An exciton in a square quantum well in a magnetic field

An electron and a hole with m_h/m_e = 4 lie between hard walls at z = 0 and 0.75. With p their relative momentum in the plane and r their distance, H = ½(p + A)² − 0.4∂²/∂z_e² − 0.1∂²/∂z_h² − 1/r, and A = (−y, x), in effective atomic units. In the continuum, enclose E, the lowest level with L_z = 0 that is even about the midplane, measured from (8/9)π² + 1.

Bounds are rounded outwards (lower ones down, upper ones up), with the costs Δ rounded down, and θ and the lowest K up. Percentages come from the printed bounds, and the one after “at most” is rounded up.

With ρ the distance in the plane, 1/r ≤ 1/ρ, and dropping the diamagnetic term gives the two-dimensional level n = 1/2, E ≥ −2 − 1, the last term being B(L_z − 1)/2.

Subband n is sin(nπz/0.75). The next six pairs of electron and hole subbands of even parity, (1, 3), (2, 2), (1, 5), (2, 4), (3, 1) and (3, 3), cost 8/5, 3, 24/5, 27/5, 32/5 and 8 times (8/9)π² more than the lowest, or at least Δ = 14, 26.3, 42.1, 47.3, 56.1 and 70.1. Hydrogen's ground state and the diamagnetic inequality give ⟨1/r⟩ ≤ √(2⟨K⟩) for the whole kinetic energy K. The ratio of that bound to K's excess over the threshold falls as K grows. So in the higher subbands it is greatest at their lowest K, about 23.9, where it's √47.8/14 ≤ θ = 0.5. So 0.5Δ is left after the attraction. Let V(ρ) be the elements of 1/r from the lowest subband, with V₁ the diagonal one. Keeping that subband alone, the planar well of depth V₁ bounds E from above. Completing a square with each higher subband's remaining cost gives the deeper well W = V₁ + ΣV²/(0.5Δ), which bounds it from below. The table shows three of the V. Its W sums five, unrounded, and charges the rest of the variance to the sixth Δ.
ρ | 1/ρ | V₁ | V to (1, 3) | V to (2, 2) | V to (1, 5) | variance of 1/r | W | 0.78/ρ + 0.29 + 0.5ρ²
0.03 | 33.3 | 10.7 | −2.2 | 4.3 | −0.046 | 73 | 14.3 | 26.3
0.05 | 20.0 | 8.72 | −1.6 | 3.0 | −0.044 | 28 | 10.3 | 15.9
0.07 | 14.3 | 7.46 | −1.2 | 2.3 | −0.043 | 14 | 8.30 | 11.4
0.1 | 10.0 | 6.19 | −0.87 | 1.6 | −0.039 | 5.9 | 6.57 | 8.10
0.2 | 5.00 | 3.97 | −0.35 | 0.64 | −0.027 | 0.75 | 4.03 | 4.21
0.3 | 3.33 | 2.92 | −0.17 | 0.31 | −0.018 | 0.16 | 2.93 | 2.94
0.4 | 2.50 | 2.29 | −0.096 | 0.17 | −0.012 | 0.048 | 2.30 | 2.32
0.6 | 1.67 | 1.59 | −0.037 | 0.064 | −0.0054 | 0.0069 | 1.60 | 1.77
1 | 1.00 | 0.983 | −0.0095 | 0.016 | −0.0016 | 4.5e-4 | 0.983 | 1.57
The last column is proved to exceed W, so E ≥ −1 − 0.29 − 0.78²/(2·0.5²) ≥ −2.51. The mean squared separation along z is 0.5625·(1/6 − 1/π²) ≈ 0.0368, so far out V₁ ≈ 1/ρ − 0.0184/ρ³.

Fine staircases put V₁'s level between −1.8714 and −1.8648, so E ≤ −1.8648. All the V² add up to the variance of 1/r in the lowest subband, so W's sum can stop after a few terms, with the remainder charged to the next Δ:
terms | next Δ | lower | gap/binding | seconds
0 | 14 | −2.1114 | 13% | 0.4
1 | 26.3 | −1.9974 | 7.1% | 0.5
2 | 42.1 | −1.9661 | 5.4% | 0.4
3 | 47.3 | −1.9606 | 5.1% | 0.4
5 | 70.1 | −1.9476 | 4.4% | 0.4
So one subband misses at most 4.5% of the binding energy, which is taken at the upper bound. The staircases' own error is 8.0% of the last gap.

The one-subband state has ⟨ρ⟩ ≈ 0.599 and ⟨V₁⟩ ≈ 2.23, and ⟨V²⟩/Δ is 0.11/14 ≈ 0.0079 for (1, 3), 0.38/26.3 ≈ 0.014 for (2, 2), 2.4e-4/42.1 ≈ 5.7e-6 for (1, 5), 0.039/47.3 ≈ 8.2e-4 for (2, 4) and 0.11/56.1 ≈ 0.0020 for (3, 1) (uncertified).

Scaling the width, with each E measured from its own subband:
width | θ | lower | upper | gap/binding
0.225 | 0.15 | −2.36480 | −2.35498 | 0.42%
0.45 | 0.3 | −2.1241 | −2.0949 | 1.4%
0.6 | 0.4 | −2.0190 | −1.9687 | 2.6%
0.75 | 0.5 | −1.9476 | −1.8648 | 4.4%
0.9 | 0.6 | −1.914 | −1.776 | 7.8%